Random isotopes in a harmonic face-centred cubic lattice: the zero-point energy

Atoms of mass 1 on the infinite face-centred cubic lattice have one displacement x each. A site has 12 neighbours. A bond costs ½K(x_i − x_j)², with K = 1. Independently, with probability 1/5, each atom has its mass multiplied by 9.
Bound the quantum ground-state energy per atom, e, with ħ = 1.

Bounds and ranges, including those in percent, are rounded outwards (lower ends down, upper ends up). Gaps and other percentages come from the printed bounds.

Let ξ = 1 or 1/9 be the factor on an atom's inverse mass, so that ξ_k = ⟨ξᵏ⟩ = 37/45, 65/81, 2917/3645, 5249/6561, 236197/295245. With D the force-constant matrix in mass-weighted coordinates, e = ½ tr √D per atom. This is 1.70660 to 1.70663 if every ξ = 1, and 0.56886 to 0.56888 if every ξ = 1/9. It is jointly concave in the ξ's and, as a trace norm, jointly convex in their square roots. By Jensen's inequality, the uniform crystal with ξ = 37/45 gives e ≤ 1.5476, and that with ξ = 169/225 = ⟨√ξ⟩² gives e ≥ 1.4790. The latter is also the energy of two pure domains, up to rounding.

At most μ₀ = 1 mode per atom can have ω > 0. The moments μ_k = tr Dᵏ per atom are sums over closed walks on the atoms. Staying has the weight 12/m, and stepping along a bond −K/m. Using one atom j times brings a factor ξ_j:
μ₁ = 12ξ₁ = 148/15
μ₂ = 144ξ₂ + 12ξ₁² = 83476/675
μ₃ = 1728ξ₃ + 432ξ₁ξ₂ − 48ξ₁³ ≈ 1641.230
μ₄ = 20736ξ₄ + 6912ξ₁ξ₃ + 3468ξ₂² − 2040ξ₁²ξ₂ + 264ξ₁⁴ ≈ 22384.73
μ₅ = 248832ξ₅ + 103680ξ₁ξ₄ + 104400ξ₂ξ₃ − 26640ξ₁²ξ₃ − 26880ξ₁ξ₂² + 13440ξ₁³ξ₂ − 1680ξ₁⁵ ≈ 311031.2

Now 2e sums ω over the modes, and μ_k sums ω²ᵏ. By Hölder's inequality, e ≤ ½√(μ₀μ₁) ≤ 1.5706 and e ≥ ½√(μ₁³/μ₂) ≥ 1.3934. Polynomials that are nonnegative for ω ≥ 0 and have no odd power beyond ω, summed over the modes, do better:
(ω − 1.5)²(ω − 3.5)²(ω² + 10ω + 30.25) = ω⁶ − 34.25ω⁴ + 576.4375ω² − 1312.5ω + 833.765625 ≥ 0, so 2625e ≤ 833.765625μ₀ + 576.4375μ₁ − 34.25μ₂ + μ₃, or e ≤ 1.4960.
ω(ω − 3)²(ω − 4)²(61ω³ + 854ω² + 4309ω + 8232) = 61ω⁸ − 3194ω⁶ + 64621ω⁴ − 762480ω² + 1185408ω ≥ 0, so 2370816e ≥ 762480μ₁ − 64621μ₂ + 3194μ₃ − 61μ₄, or e ≥ 1.4375.

Such polynomials with n double roots need the moments up to μ_2n, and the best roots are Gauss nodes. The moments are exact, from an expansion in the fluctuations of ξ with the listed number of terms.
n | μ_2n/μ_(2n−1) | terms | e ≥ | e ≤ | gap/upper bound | seconds from n − 1 to n
2 | 13.6 | 782 | 1.444 | 1.494 | 3.3% | 0.005
3 | 14.1 | 11566 | 1.4674 | 1.4830 | 1.1% | 0.03
4 | 14.4 | 157364 | 1.4769 | 1.4816 | 0.32% | 0.4
5 | 14.6 | 2070388 | 1.47927 | 1.48124 | 0.13% | 8
In all, 1.47927 ≤ e ≤ 1.48124.

The random mixture lies 0.01% to 0.15% above two pure domains, so zero-point motion strictly favours demixing. At other probabilities, with n = 4 or the domains for the lower bound:
probability | μ₁ | μ₂ | e ≥ | e ≤ | excess over domains
0.1 | 164/15 | 94324/675 | 1.59282 (domains) | 1.59441 | at most 0.10%
0.25 | 28/3 | 3124/27 | 1.42216 (domains) | 1.42505 | at most 0.21%
0.5 | 20/3 | 2068/27 | 1.1377 (domains) | 1.1418 | at most 0.36%
0.75 | 4 | 116/3 | 0.8532 (domains) | 0.8567 | at most 0.40%
0.9 | 2.4 | 16.48 | 0.68263 (domains) | 0.68428 | at most 0.25%